Density-matrix conditions for a five-site piece of the triangular lattice in the attractive Hubbard model

The sites, with one orbital each, lie on a triangular grid:

 1   2   3
   4   5

The seven nearest-neighbour bonds are 1–2–3, 4–5, 1–4, 2–4, 2–5 and 3–5. The Hamiltonian is H = −t Σ hᵢⱼ + U Σ nᵢ↑nᵢ↓, where hᵢⱼ = Σσ (c†ᵢσ cⱼσ + h.c.) hops along a bond. Here t = 1 and U = −2, so energies are in units of t.

We bound E₀, the lowest energy of this finite lattice model with five electrons and any spin, by minimizing ⟨H⟩ under conditions that every two-electron density matrix obeys. The dual solutions are verified in interval arithmetic.

Bounds are rounded outwards (lower ones down, upper ones up, after a tiny safety margin that can shift even round values). Gaps, gains and their percentages come from the printed numbers, and those marked ≤ are rounded up.

The one-electron levels are −2.935, −0.618, 0.463, 1.473 and 1.618, so five free electrons leave an open shell, with one in the orbital at 0.463. The best determinant found gives E₀ ≤ −9.159 and a numerical eigenvector of spin 1/2 over 100 determinants gives E₀ ≤ −9.349, a correlation energy of 0.190.

Averaged over spin rotations and the symmetry (1↔3, 4↔5), the one- and two-electron density matrices have 106 distinct entries, which fix ⟨H⟩ and are tied by ⟨Σnᵢ⟩ = 5 and ⟨c†c(Σnᵢ − 5)⟩ = 0. Condition D asks for ⟨A†A⟩ ≥ 0 for every combination A of products cc, which gives blocks of 15 singlet and 10 triplet pairs. Alone, it lets all 10 electron pairs take the ground state of two electrons with the one-body terms divided by 4. That energy is at least −2.4669 for a singlet and −0.8884 for a triplet, so E₀ ≥ 10×(−2.4669) = −24.6690. This puts 3.69 electrons in one orbital.

Q does the same for c†c†, and G for c†c less a constant, with 25 charge and 25 spin operators. T1 and T2 ask for ⟨A†A + AA†⟩ ≥ 0 with A made of ccc or of c†cc, in which three-electron terms cancel; T2 has 125 spin-½ and 50 spin-3/2 operators. Symmetry splits the blocks further.

conditions | largest block | seconds | E₀ ≥ | gap/correlation energy
DQ | 9 | 0.04 | −20.001 | 5606%
DG | 13 | 0.07 | −9.689 | 179%
DQG | 13 | 0.06 | −9.612 | 138%
DQG + T1 | 20 | 0.1 | −9.438 | 47%
DQG + T2 terms within a bond | 24 | 0.09 | −9.608 | 136%
DQG + T2 terms on any two sites | 33 | 0.1 | −9.548 | 105%
DQG + T1 + T2 | 63 | 0.3 | −9.402 | 28%
DQG at Sᶻ = ½, without the spin average | 25 | 0.2 | −9.396 | 25%

The optima found violate the missing conditions by these lowest eigenvalues, for A with a unit vector of coefficients over distinct products of spin orbitals.

optimum | Q (singlet, triplet) | G (charge, spin) | T1 (spin ½, 3/2) | T2 (spin ½, 3/2)
D | −1.1, −1.1 | −1.9, −5.5 | −1.3, −1.3 | −5.5, −5.5
DQ | imposed | ≈ 0, −1.5 | −0.50, −0.50 | −1.5, −1.5
DG | −0.060, −0.057 | imposed | −0.069, −0.078 | −0.081, −0.073
DQG | imposed | imposed | −0.040, −0.043 | −0.054, −0.044
DQG + T1 | imposed | imposed | imposed | −0.011, −0.011

A most violated T2 operator at the DQG optimum has 1%, 57% and 42% of its weight on one, two and three sites. Of the 0.210 that T1 and T2 gain together, T1 alone brings 83% and T2 within bonds 2%. Taking one block out of DQG lowers its unrounded bound by 10.388 for G's spin block, 0.061 for D's triplets, 0.033 for Q's triplets, 0.025 for D's singlets, 0.023 for Q's singlets and 0.005 for G's charge block. Some of the uncertified optimal moments compare with the symmetry-averaged trial state's as follows.

moment | DQ | DQG | all five | trial state
⟨n₁⟩ | 1.000 | 1.222 | 1.238 | 1.262
⟨n₂⟩ | 1.000 | 0.662 | 0.643 | 0.614
⟨n₄⟩ | 1.000 | 0.947 | 0.941 | 0.931
⟨n₁↑n₁↓⟩ | 2.000 | 0.473 | 0.436 | 0.432
⟨n₂↑n₂↓⟩ | 2.000 | 0.186 | 0.147 | 0.120
⟨n₄↑n₄↓⟩ | 2.000 | 0.320 | 0.269 | 0.243
⟨h₁₂⟩ | 0.000 | 0.921 | 0.946 | 0.962
⟨h₁₄⟩ | 0.000 | 0.951 | 1.019 | 1.035
⟨h₂₄⟩ | 0.000 | 0.736 | 0.747 | 0.762
⟨h₄₅⟩ | 0.000 | 0.856 | 0.863 | 0.891
⟨S₁·S₂⟩ | 0.000 | −0.052 | −0.063 | −0.065
⟨S₁·S₄⟩ | 0.000 | −0.053 | −0.058 | −0.060
⟨S₂·S₄⟩ | 0.000 | −0.035 | −0.041 | −0.043
⟨S₄·S₅⟩ | 0.000 | −0.041 | −0.041 | −0.046
natural occupation 2 | 1.000 | 1.867 | 1.925 | 1.959
natural occupation 3 | 1.000 | 1.012 | 0.987 | 1.000
natural occupation 4 | 1.000 | 0.099 | 0.064 | 0.036

As the electron number N varies, the first three rungs give these lower bounds.

N | best determinant | trial spin | E₀ ≤ | DQ | DG | DQG | last gap/correlation energy
2 | −6.33299 | 0 | −6.43511 | −6.43512 | −6.43512 | −6.43512 | ≤0.01%
3 | −7.249 | 1/2 | −7.392 | −9.031 | −7.480 | −7.472 | 56%
4 | −8.792 | 0 | −9.104 | −13.507 | −9.134 | −9.128 | 7.7%
5 | −9.159 | 1/2 | −9.349 | −20.001 | −9.689 | −9.612 | 138%
6 | −10.016 | 0 | −10.297 | −15.801 | −10.376 | −10.320 | 8.2%
7 | −9.672 | 1/2 | −9.776 | −12.214 | −10.363 | −10.172 | 381%